A lower bound worked in full for 1,2-dithiete (C₂H₂S₂), (4e, 3o)

The model geometry is planar C2v, with these bond lengths in Å: C1–C2 1.35; C1–S2, C2–S1 1.76; S1–S2 2.12; C1–H1, C2–H2 1.08. Angle: H1–C1–C2 132°. H is the Coulomb Hamiltonian of 4 electrons in the 3 natural orbitals of a ¹A₁ CASSCF/def2-SVP solution, with 21 inner orbitals (10 a₁, 1 a₂, 2 b₁, 8 b₂) kept full.

Orbitals (C2v labels; main atomic weights):
1 (a₂): π*(S1–S2); S 3p 92%, C 2p 8%
2 (b₁): π(C1–C2); C 2p 96%
3 (a₂): π*(C1–C2); C 2p 92%, S 3p 8%

With E_pq = Σ_σ a†_pσ a_qσ, and leaving out the constant energy of the nuclei and inner orbitals, H = Σ h_pq E_pq + ½ Σ (pq|rs)(E_pq E_rs − δ_qr E_ps). The integrals below, rounded to whole millihartrees (mEh), define this finite model, whose lower bounds say nothing about the continuum. Those not related to them by permutation symmetry are zero.
h₁₁ = −1175, h₂₂ = −1318, h₃₃ = −1027, h₁₃ = 64
(11|11) = 336, (22|22) = 443, (33|33) = 461, (11|22) = 249, (11|33) = 257, (22|33) = 442
(12|12) = 12, (13|13) = 27, (23|23) = 131
(11|13) = 24, (12|23) = −29, (13|22) = −57, (13|33) = −59

Enclose its lowest singlet energy E by a trial state and a certificate short enough to check.

Energy bounds are rounded outwards (lower ones down, upper ones up), and floors on eigenvalues are rounded down. Gaps come from the printed energies.

The determinant Φ with occupations |220⟩ has E₀ = 2h₁₁ + 2h₂₂ + (11|11) + (22|22) + 4(11|22) − 2(12|12) = −3235. These orthogonal functions have its spin:
E₃₂²Φ/2, with coupling to Φ (23|23) = 131, lies −2h₂₂ + 2h₃₃ − (22|22) + (33|33) − 4(11|22) + 4(11|33) + 2(12|12) − 2(13|13) = 602 above it
E₃₁²Φ/2, with coupling to Φ (13|13) = 27, lies −2h₁₁ + 2h₃₃ − (11|11) + (33|33) − 4(11|22) + 4(22|33) + 2(12|12) − 2(23|23) = 955 above it
On Φ and these, H − E₀ has the lower triangle [0; 131, 602; 27, 12, 955]. The coefficients 1, −0.21, −0.02 give E ≤ −3235 − 29.069/1.0445 ≤ −3262.83. Full CI, which is numerically exact, gives E ≤ −3262.862, so the correlation energy E₀ − E is 27.862 mEh.

On 4 electrons, H is a sum over pairs of K = (h + h′)/3 + v, where h and h′ act on the pair's two electrons and v is their repulsion. A singlet has on average 3 singlet and 3 triplet pairs. Each costs at least K's lowest eigenvalue for its spin (the D condition). The normalized pair 11 has 2×(−1175)/3 + 336 = −447.3, and 12 has (−1175 − 1318)/3 + 249 ± 12. Here are K's blocks, as rounded lower triangles, each with a floor on its eigenvalues that was proved by exact elimination.
Singlet 11, 13, 22, 33: [−447.3; 64.1, −450.0; 12.0, −41.0, −435.7; 27.0, −53.3, 131.0, −223.7] ≥ −528.7
Singlet 12, 23: [−570.0; −64.7, −208.7] ≥ −581.3
Triplet 12, 23: [−594.0; 6.7, −470.7] ≥ −594.4
Triplet 13: −504.0
So E ≥ −3×581.3 − 3×594.4 = −3527.1, a gap of 948% of the correlation energy.

Holes give the Q condition. The full shell has the Fock elements F₁₁ = −1175 + 336 + 2×249 − 12 + 2×257 − 27 = 134, F₂₂ = −1318 + 443 + 2×249 − 12 + 2×442 − 131 = 364, F₃₃ = −1027 + 461 + 2×257 − 27 + 2×442 − 131 = 674 and F₁₃ = −56, and the energy tr(h + F) = −2348. Its 2 holes have −F for h and the same repulsion, and form one singlet pair.
Singlet 11, 13, 22, 33: [68.00; 113.14, −524.00; 12.00, −41.01, −285.00; 27.00, −4.24, 131.00, −887.00] ≥ −914.87
Singlet 12, 23: [−237.00; −30.00, −465.00] ≥ −468.89
So E ≥ −2348 − 914.87 = −3262.87, which is exact but for rounding, since any state of one pair is allowed.